Exact dimer ground states of a spin-½ chain with one dimer and a lone spin per cell

Each cell n ∈ ℤ has spins aₙ, bₙ and cₙ of length ½ (ħ = 1), in that order. With Tₙ = aₙ + bₙ,

H = D + λV, D = Σₙ 0.5 Tₙ², V = Σₙ [aₙ·Tₙ₊₁ + bₙ·Tₙ₊₁ + 2 cₙ·Tₙ₊₁ + cₙ₊₁·Tₙ].

Singlets on these dimers have energy 0. Bracket the range −λ₋ ≤ λ ≤ λ₊ in which no state is lower.

Bounds are rounded outwards (lower ones down, upper ones up), but values after ≈ are rounded to the nearest. Percentages come from the printed bounds.

If C is a spin, or a sum of spins, outside a dimer of total spin T, and has length at most ℓ, then −r T²/2 ≤ C·T ≤ ℓ T²/2, with r = 1 for ℓ = ½ and ℓ + 1 otherwise, the triplet being the worst case. H ≥ 0 as long as each dimer's term in D pays for its terms in λV.

For λ > 0, the terms of V, grouped by dimer, obey (aₙ₋₁ + bₙ₋₁ + cₙ₋₁ + cₙ₊₁)·Tₙ + cₙ₋₁·Tₙ ≥ −(3 + 1) Tₙ²/2, so λ₊ ≥ 1/4. H is also the sum of the translates of

0.075 T₁² + 0.275 T₂² + 0.15 T₃² + λ[0.45 a₁·T₂ + 0.55 a₂·T₃ + 0.45 b₁·T₂ + 0.55 b₂·T₃ + 1.05 c₁·T₂ + 0.95 c₂·T₃ + 0.5 c₂·T₁ + 0.5 c₃·T₂],

which on a₁…c₃ first turns negative at |λ| = 0.2904 for total spin ½, 0.2842 for 3/2, 0.3983 for 5/2 and 9.1811 for 7/2 (and no sooner for any other), so λ₊ ≥ 0.284.

Any state with ⟨λV⟩ < 0 wins once |λ| > ⟨D⟩/|⟨V⟩|. Trial states that gained little or nothing are left out. As a product state that repeats every two cells, couple b₁ + c₁ (spin 1) with a₂ to total spin ½, pointing down, so that, for example, ⟨b₁·a₂⟩ = −1/2, ⟨bᶻ₁⟩ = −1/3 and ⟨aᶻ₂⟩ = 1/6; likewise b₂ + c₂ with a₃, pointing up. Per cell this has ⟨D⟩ = 29/36 and ⟨V⟩ = −25/12, so λ₊ ≤ 29/75 ≈ 0.3867. The best state of a finite run, with singlets and unpolarized lone spins elsewhere, gives λ₊ ≤ 0.3723 on c₁…b₃ (total spin 0), 1/3 on c₁…c₃ (½) and 0.3079 on c₁…c₄ (0). Sharing each term among its copies in a cluster, equally or optimally, gives these lower bounds on λ₊:

best cluster tried of each length | equal shares | optimized | short of 0.3079 by | time
a₁…c₂ | 0.2279 | 0.2279 | 26% | 0.02 s
c₁…c₃ | 0.2499 | 0.260 | 16% | 0.03 s
a₁…b₃ | 0.248 | 0.271 | 12% | 0.05 s
a₁…c₃ | 0.222 | 0.284 | 7.8% | 0.08 s
c₁…c₄ | 0.254 | 0.285 | 7.4% | 0.2 s
c₁…a₅ | 0.254 | 0.285 | 7.4% | 0.5 s
a₁…c₄ | 0.230 | 0.285 | 7.4% | 3 s

So 0.285 ≤ λ₊ ≤ 0.3079. The lower bound comes from the row c₁…c₄, and the upper from the finite run c₁…c₄, by separate certificates that are not printed.

For λ < 0, the terms of −V, grouped by dimer, obey −(aₙ₋₁ + bₙ₋₁ + cₙ₋₁ + cₙ₊₁)·Tₙ − cₙ₋₁·Tₙ ≥ −(2 + 1/2) Tₙ²/2, so λ₋ ≥ 2/5.

As a product state that repeats every cell, point a₁, b₁, c₁ up. Per cell this has ⟨D⟩ = 1 and ⟨V⟩ = 5/2, so λ₋ ≤ 2/5. So λ₋ = 2/5 exactly.